Four estimates tested against bounds for two electrons on a triangle with a tail

The bonds ⟨ij⟩ are 1–2, 1–3, 2–3, 3–4. An up and a down electron hop with amplitude −t, and have energy U on the same site and V on bonded sites. On which side of the lowest eigenvalue E₀ do the usual estimates from three moments of a state φ fall?
  (a) t = 3; U = 3; V = −1; φ is built from a configuration of lowest energy
  (b) t = 3 on 1–2, 3–4 and 2 elsewhere; U = 3; V = 1; φ is built from a configuration of lowest energy

Bounds are rounded outwards (lower ones down, upper ones up), while estimates and Ritz values are rounded to the nearest. Percentages come from the rounded numbers as printed.

(a) Let ψ depend on the particles' sites, in the order named. No off-diagonal element is positive, so by Perron–Frobenius some ground state is nonnegative and has every symmetry. Up to the site permutation (1 2), and exchanging the electrons, the amplitudes (with their weights) are ψ₁ on [1,1] (2), ψ₂ on [1,2] (2), ψ₃ on [1,3] (4), ψ₄ on [1,4] (4), ψ₅ on [3,3] (1), ψ₆ on [3,4] (2), ψ₇ on [4,4] (1). The weight w counts the configurations that share an amplitude. H is symmetric for the squared norm Σ wψ², and ⟨H⟩ = Σ wψ(Hψ)/Σ wψ². On the amplitudes, H acts as
  (Hψ)₁ = 3ψ₁ − 6ψ₂ − 6ψ₃
  (Hψ)₂ = −6ψ₁ − ψ₂ − 6ψ₃
  (Hψ)₃ = −3ψ₁ − 3ψ₂ − 4ψ₃ − 3ψ₄ − 3ψ₅
  (Hψ)₄ = −3ψ₃ − 3ψ₄ − 3ψ₆
  (Hψ)₅ = −12ψ₃ + 3ψ₅ − 6ψ₆
  (Hψ)₆ = −6ψ₄ − 3ψ₅ − ψ₆ − 3ψ₇
  (Hψ)₇ = −6ψ₆ + 3ψ₇

φ = (0, 1, 0, 0, 0, 0, 0) has Hφ = (−6, −1, −3, 0, 0, 0, 0) and H²φ = (6, 55, 33, 9, 36, 0, 0). Its means of H, H² and H³ are −2/2, 110/2, −578/2, so its energy is η = −1, with variance σ² = 54 and third central moment κ = −126. In the span of φ and Hφ, the Ritz values are η + y ± √(y² + σ²) with y = κ/(2σ²), here −13/6 ± √(49/36 + 54) ≈ −9.607, 5.274, and φ's squared overlap with the lower state is p = [1 + y/√(y² + σ²)]/2 ≈ 0.422.

For any positive ψ, the lowest level is a weighted average of the entry-by-entry ratios Hψ/ψ, as the overlap of ψ with that nonnegative ground state shows. So the least ratio is a lower bound (Barta), while ⟨H⟩ is an upper bound. ψ = (9, 11, 13, 6, 13, 7, 3) gives Hψ = (−117, −143, −169, −78, −159, −91, −33), with ratios of about −13, −13, −13, −13, −12.23, −13, −11. The least gives E₀ ≥ −13, and ⟨H⟩ = (−2106 − 3146 − 8788 − 1872 − 2067 − 1274 − 99)/(162 + 242 + 676 + 144 + 169 + 98 + 9) = −4838/375 ≤ −12.9013.

Hence −13 ≤ E₀ ≤ −12.9013, a gap of 0.83% of the trial energy's depth below the best unsymmetrized configuration (at −1). Numerically (uncertified) E₀ ≈ −12.9069, so the lower bound has 94% of the slack.

Set against that enclosure, the estimates from φ (with the Ritz values and p unrounded) are
  Weinstein, η − σ: −8.348, above E₀
  Temple, η − σ²/(β − η) with the upper Ritz value for β: −9.607, above E₀
  Davidson, which multiplies the lower Ritz value's gain on η by 2 − p: −14.586, below E₀
  connected moments, η − σ⁴/κ: 22.143, above E₀
Temple's formula has returned the lower Ritz value, an upper bound: it needs a β that is at most the second level. Weinstein's interval η ± σ always holds some level, but here not the lowest.

(b) Now
  (Hψ)₁ = 3ψ₁ − 6ψ₂ − 4ψ₃
  (Hψ)₂ = −6ψ₁ + ψ₂ − 4ψ₃
  (Hψ)₃ = −2ψ₁ − 2ψ₂ − 2ψ₃ − 3ψ₄ − 2ψ₅
  (Hψ)₄ = −3ψ₃ − 3ψ₄ − 2ψ₆
  (Hψ)₅ = −8ψ₃ + 3ψ₅ − 6ψ₆
  (Hψ)₆ = −4ψ₄ − 3ψ₅ + ψ₆ − 3ψ₇
  (Hψ)₇ = −6ψ₆ + 3ψ₇

φ = (0, 0, 0, 1, 0, 0, 0) has Hφ = (0, 0, −3, −3, 0, −4, 0) and H²φ = (12, 12, 15, 26, 48, 8, 24). Its means of H, H² and H³ are −12/4, 104/4, −556/4, so η = −3, with σ² = 17 and κ = 41. The Ritz values are −61/34 ± √(1681/1156 + 17) ≈ −6.090, 2.502, and p ≈ 0.640.

ψ = (42, 47, 57, 40, 56, 38, 19) gives Hψ = (−384, −433, −524, −367, −516, −347, −171), with ratios of about −9.14, −9.21, −9.19, −9.175, −9.21, −9.13, −9. The least gives E₀ ≥ −129/14 ≥ −9.2143, and ⟨H⟩ = (−32256 − 40702 − 119472 − 58720 − 28896 − 26372 − 3249)/(3528 + 4418 + 12996 + 6400 + 3136 + 2888 + 361) ≤ −9.1815.

Hence −9.2143 ≤ E₀ ≤ −9.1815, a gap of 0.36% of the trial energy's depth below the best unsymmetrized configuration (at 0). Numerically E₀ ≈ −9.1817, so the lower bound has over 99% of the slack.

Set against that enclosure, the estimates from φ (with the Ritz values and p unrounded) are
  Weinstein: −7.123, above E₀
  Temple: −6.090, above E₀
  Davidson: −7.201, above E₀
  connected moments: −10.049, below E₀